Exactly solvable pieces for the SU(3) Heisenberg model on a 2/7-depleted triangular lattice, J = (1/4, 2/3, 1, 1)

SU(3) spins, each with three colours, sit on an infinite triangular lattice with 2/7 of its sites removed. Its 2D cell has five sites (A1, A2, B, C1, C2), and C2(−1,0) is C2 shifted by (−1,0) cells. Each cell's nine bonds form four symmetry classes:
class 1, J₁ = 1/4: C1–C2, C1–C2(−1,0) (making chains)
class 2, J₂ = 2/3: A1–B, A1–B(−1,0), A2–B, A2–B(−1,0) (making one-dimensional strands)
class 3, J₃ = 1: A1–C1, A2–C2(0,−1) (making dimers)
class 4, J₄ = 1: A1–A2 (making dimers)
H = Σ J Pᵢⱼ counts each bond once, and Pᵢⱼ swaps two sites' colours. Bound the ground-state energy per site, e.

Decimal bounds are rounded outwards (lower ones down, upper ones up). Gaps and percentages come from the printed numbers.

Let pₖ be the mean of ⟨P⟩ over class k. The classes have 2/5, 4/5, 2/5 and 1/5 bonds per site, so e = (1/10)p₁ + (8/15)p₂ + (2/5)p₃ + (1/5)p₄. An operator inequality on a small piece, averaged over its symmetry copies, constrains p₁, p₂, p₃ and p₄ in any state. Minimizing e under such constraints gives a lower bound. A piece's sites are numbered as listed. The sum C of all swaps within a set equals Σ (column − row) over the boxes of its Young diagram, which has at most three rows, and subsets' diagrams combine by the Littlewood–Richardson rule. Diagrams are given by row lengths, in the order of the C terms.

Single bonds allow −1 ≤ p₁, p₂, p₃, p₄ ≤ 1, so e ≥ −37/30, with the optimum p = (−1, −1, −1, −1).

Stars.
(a) On the three-arm star {A1, B, C1, B(−1,0)}, P₁₂+P₁₃+P₁₄ = C(1…4) − C(2…4) has minimum −2, at [2,1,1] [2,1] (C = −2, 0), and next −1, at [3,1] [3] (C = 2, 3). Its bonds 1–2, 1–4 (class 2) and 1–3 (class 3) give 2p₂ + p₃ ≥ −2, which the last optimum's −3 violates.
(b) The three-arm star {C1, A1, C2, C2(−1,0)} has the levels of (a). Its bonds 1–3, 1–4 (class 1) and 1–2 (class 3) give 2p₁ + p₃ ≥ −2, which the last optimum's −3 violates.
(c) On the four-arm star {A1, A2, B, C1, B(−1,0)}, P₁₂+P₁₃+P₁₄+P₁₅ = C(1…5) − C(2…5) has minimum −2, at [2,2,1] [2,2] (C = −2, 0) and [3,1,1] [3,1] (C = 0, 2), and next −1, at [4,1] [4] (C = 5, 6). Its bonds 1–3, 1–5 (class 2), 1–4 (class 3) and 1–2 (class 4) give 2p₂ + p₃ + p₄ ≥ −2, which the last optimum's −4 violates.
By p₃ ≥ −1, (a), (b) and (c), e = (1/12)p₃ + (1/15)(2p₂ + p₃) + (1/20)(2p₁ + p₃) + (1/5)(2p₂ + p₃ + p₄) ≥ −1/12 − 2/15 − 1/10 − 2/5 = −43/60, now at p = (−1/2, −1/2, −1, 0).

Simplices gain nothing, as p = (−1/2, −1/2, −1, 0) still satisfies the one inequality kept for these pieces: 2p₂ + p₄ ≥ −3, from equal weights on the triangle {A1, A2, B}.

Complete multipartite pieces.
(d) On the square {A1, A2, B, B(−1,0)} (opposite corners first), P₁₃+P₁₄+P₂₃+P₂₄ = C(1…4) − C(3,4) − C(1,2) has minimum −2, at [2,1,1] [2] [1,1] (C = −2, 1, −1) and [2,2] [2] [2] (C = 0, 1, 1), up to swapping like groups of sites, and next 0, for example at [2,1,1] [1,1] [1,1] (C = −2, −1, −1). Its four bonds of class 2 give 4p₂ ≥ −2, which the last optimum's −2 just meets.
They gain nothing, as p = (−1/2, −1/2, −1, 0) still satisfies the one inequality kept for these pieces.

Pieces with weighted inner bonds gain nothing, as p = (−1/2, −1/2, −1, 0) still satisfies all 15 inequalities kept for these pieces, which aren't listed here.

Trial states give upper bounds.
A group of n sites, antisymmetrized in n colours, has P = −1 inside. Between groups of n and m sites with s colours in common, ⟨P⟩ = s/(nm).
Colour {A1, C1, C2(−1,0)} with 1,2,3, {A2, C1(0,−1), C2(0,−1)} with 1,2,3, {B, A1(1,0), A2(1,0)} with 1,2,3, {C2, A2(0,1), B(0,1)} with 1,2,3 and {A1(0,1), C1(0,1), B(−1,1)} with 1,2,3, and repeat by (2,−1) and (1,1). Then p₁ = (2 × (−1) + 4 × 1/3)/6 = −1/9, p₂ = (4 × (−1) + 8 × 1/3)/12 = −1/9, p₃ = (4 × (−1) + 2 × 1/3)/6 = −5/9 and p₄ = (−1 + 2 × 1/3)/3 = −1/9, so e ≤ −17/54 < −0.3148.
Random colours have e = 37/90, and the trial state gains 98/135 on that.

Each row keeps the pieces above it, except in the last column. Gaps run from the exact fractions above to the −17/54 of the trial state, relative to that gain.
pieces added | inequalities kept for these pieces (the strongest for each left side) | e ≥ | gap | e ≥ from these and single bonds
single bonds | 8 | −1.2334 | 127% | −1.2334
stars | 11 | −0.7167 | 55% | −0.7167
simplices | 1 | −0.7167 | 55% | −1.2334
complete multipartite pieces | 1 | −0.7167 | 55% | −0.9667
pieces with weighted inner bonds | 15 | −0.7167 | 55% | −0.8778
The last column also rests on:
  6p₂ + p₃ + p₄ ≥ −4, from weights 2 (3–4, 3–5) and 1 (1–2, 1–3, 1–4, 1–5) on the 5-site piece {A1, C1, A2, B, B(−1,0)}
  for complete multipartite pieces, e = (1/10)p₁ + (2/5)p₃ + (1/5)p₄ + (2/15)(4p₂) ≥ −1/10 − 2/5 − 1/5 − 4/15 = −29/30
  for pieces with weighted inner bonds, e = (1/10)p₁ + (14/45)p₃ + (1/9)p₄ + (4/45)(6p₂ + p₃ + p₄) ≥ −1/10 − 14/45 − 1/9 − 16/45 = −79/90
Of the inequalities kept in all rows together, 22 aren't printed above, as no bound in the table needs them.

So −0.7167 ≤ e ≤ −0.3148. The trial state leaves slack 4/9 in p₃ ≥ −1, 11/9 in (a), 11/9 in (b) and 10/9 in (c). Multiplied by 1/12, 1/15, 1/20 and 1/5, that is 9.2%, 20.3%, 15.2% and 55.3% of the gap of 217/540. With e ≤ −17/54, single bonds and the lettered inequalities force −0.500 ≤ p₂ ≤ 0.629; p₃ ≤ 0.630.

With unweighted pieces alone, the bound depends on the number of colours as follows:
colours | inequalities that decide | e ≥
2 | 2p₂ + p₃ ≥ −1 (three-arm star); p₂ + p₃ + p₄ ≥ −1 (three-arm star); 2p₁ + p₃ ≥ −1 (three-arm star); 2p₂ + p₃ + p₄ ≥ −1 (four-arm star) | −2/5
3 | p₃ ≥ −1 (bond); 2p₂ + p₃ ≥ −2 (three-arm star); 2p₁ + p₃ ≥ −2 (three-arm star); 2p₂ + p₃ + p₄ ≥ −2 (four-arm star) | −43/60
4 | p₁ ≥ −1 (bond); p₃ ≥ −1 (bond); 4p₂ ≥ −3 (four-arm star); 2p₂ + p₃ + p₄ ≥ −3 (four-arm star) | −1
5, 6 or 8 | p₁ ≥ −1 (bond); p₂ ≥ −1 (bond); p₃ ≥ −1 (bond); p₄ ≥ −1 (bond) | −37/30